Making a bootstrap see the offset charge of a loop of three Josephson junctions

Superconducting islands 1 and 2 and the ground, 0, are joined by the junctions 1–0, 1–2 (area 0.75, flux phase π) and 2–0 (two pairs at a time). A junction of the default area, 1, has capacitance C and Josephson energy 1, in units of e²/2C. H = 4(n − g)ᵀc⁻¹(n − g) + V, where c is the capacitance matrix in units of C, nⱼ = −i ∂/∂φⱼ counts Cooper pairs, with no cut-off, the offset charges are g = (0.2, 0), and
  V = −cos φ₁ + 0.75 cos(φ₁ − φ₂) − cos 2φ₂.
Bound the ground energy E₀.

Bounds, including those on the charging energy, ε and the shift, are rounded outwards (lower ones down, upper ones up). Gaps and percentages come from the printed numbers.

Here c = [1.75, −0.75; −0.75, 1.75], so the charging energy at g = 0 is 2.8n₁² + 2.4n₁n₂ + 2.8n₂². With the offsets it is 2.8n₁² + 2.4n₁n₂ + 2.8n₂² − 1.12n₁ − 0.48n₂ + 0.112. With uⱼ = exp(iφⱼ), n − g has the same commutators as n, so squares alone can't prove more than the ground energy at g = 0. But charges are integers, which makes each of these products P nonnegative:
  n₁(n₁ − 1), n₂(n₂ − 1), (n₁ + n₂)(n₁ + n₂ − 1), (n₁ − n₂)(n₁ − n₂ − 1)

Subtracting
  0.2n₁(n₁ − 1) + 0.1(n₁ + n₂)(n₁ + n₂ − 1)
leaves the charging energy 2.5n₁² + 2.2n₁n₂ + 2.7n₂² − 0.82n₁ − 0.38n₂ + 0.112, which is at least 0.0447 for all real n. Its offset can only raise the energy, so E₀ ≥ 0.0447 + min ε, where ε is the local energy of any exp F under 2.5n₁² + 2.2n₁n₂ + 2.7n₂² + V. Take
  F = 0.29 cos φ₁ − 0.2 cos(φ₁ − φ₂) + 0.09 cos 2φ₂
  ∂₁F = −0.29 sin φ₁ + 0.2 sin(φ₁ − φ₂)
  ∂₂F = −0.2 sin(φ₁ − φ₂) − 0.18 sin 2φ₂
  ε = −0.208865 − 0.275 cos φ₁ + 0.0812 cos φ₂ + 0.105125 cos 2φ₁ + 0.0576 cos(φ₁ + φ₂) + 0.15 cos(φ₁ − φ₂) − 0.028 cos 2φ₂ − 0.0812 cos(2φ₁ − φ₂) + 0.05742 cos(φ₁ + 2φ₂) − 0.05742 cos(φ₁ − 2φ₂) + 0.06 cos(2φ₁ − 2φ₂) − 0.0576 cos(φ₁ − 3φ₂) + 0.04374 cos 4φ₂
A sum of squares proves ε ≥ −0.68, so E₀ ≥ −0.6353. With more harmonics,
  F = 0.34 cos φ₁ − 0.08 cos φ₂ − 0.01 cos 2φ₁ − 0.2 cos(φ₁ − φ₂) + 0.08 cos 2φ₂
  ε = −0.2482 − 0.1586 cos φ₁ − 0.08624 cos φ₂ + 0.0445 cos 2φ₁ + 0.01568 cos(φ₁ + φ₂) + 0.17992 cos(φ₁ − φ₂) − 0.12736 cos 2φ₂ − 0.017 cos 3φ₁ + 0.00176 cos(2φ₁ + φ₂) − 0.09696 cos(2φ₁ − φ₂) + 0.05984 cos(φ₁ + 2φ₂) − 0.03424 cos(φ₁ − 2φ₂) − 0.03456 cos 3φ₂ + 0.0005 cos 4φ₁ + 0.0056 cos(3φ₁ − φ₂) − 0.00352 cos(2φ₁ + 2φ₂) + 0.06352 cos(2φ₁ − 2φ₂) − 0.0512 cos(φ₁ − 3φ₂) + 0.03456 cos 4φ₂
Now ε ≥ −0.54, so E₀ ≥ −0.4953. On the charge states (−1, 0), (−1, 1), (0, 0), (1, −1), (1, 0),
  H = [4.032, 0, −0.5, 0, 0; 0, 3.952, 0.375, 0, 0; −0.5, 0.375, 0.112, 0.375, −0.5; 0, 0, 0.375, 2.672, 0; 0, 0, −0.5, 0, 1.792],
and the vector (0.12, −0.09, 1, −0.13, 0.26) gives E₀ ≤ −0.159.

Level L imposes ⟨O†O⟩ ≥ 0 on products of up to L of V's exponentials, or up to L − 1 and one charge, and ⟨O†PO⟩ ≥ 0 on products of up to L − 1. The duals are checked exactly. The gap is the distance to the best upper bound, relative to the shift E₀(g) − E₀(0) ≈ 0.0807.

L | free moments | lower bound without P | with P | gap | seconds
1 | 23 | −0.670 | −0.659 | 5.4 | 0.03
2 | 138 | −0.31265 | −0.23699 | 0.14 | 0.7

A trial state with all |nⱼ| ≤ 15 gives E₀ ≤ −0.226. At g = 0, the last bound without P and a similar trial state put E₀(0) in [−0.31265, −0.30744], so the shift lies in [0.0704, 0.0867]. At level 2 the heaviest term with P is about 0.56 O†PO, with P = n₁(n₁ − 1) and O ≈ 1 − 0.1u₁⁻¹ + 0.1u₁u₂⁻¹ + 0.1u₁⁻¹u₂, rounded to tenths and without any smaller terms.

kept at level 2 (selected cases) | lower bound | part of the full gain
no P | −0.31265 | 0%
only ⟨P⟩ ≥ 0 | −0.29060 | 29.1%
only single islands' P | −0.24086 | 94.9%
only P = n₁(n₁ − 1) | −0.25060 | 82.0%
only P = n₂(n₂ − 1) | −0.31265 | 0%
only P = (n₁ + n₂)(n₁ + n₂ − 1) | −0.25354 | 78.1%
everything | −0.23699 | 100%

The last optimum without P has ⟨n⟩ = g, and its least ⟨P⟩ is ⟨(n₁ + n₂)(n₁ + n₂ − 1)⟩ = −0.079, which no integer charge allows.

As the first offset varies:

g₁ | E₀, from level 2 and a trial state
0 | [−0.3127, −0.3074]
0.1 | [−0.2947, −0.2866]
0.3 | [−0.149, −0.137]
0.4 | [−0.056, −0.045]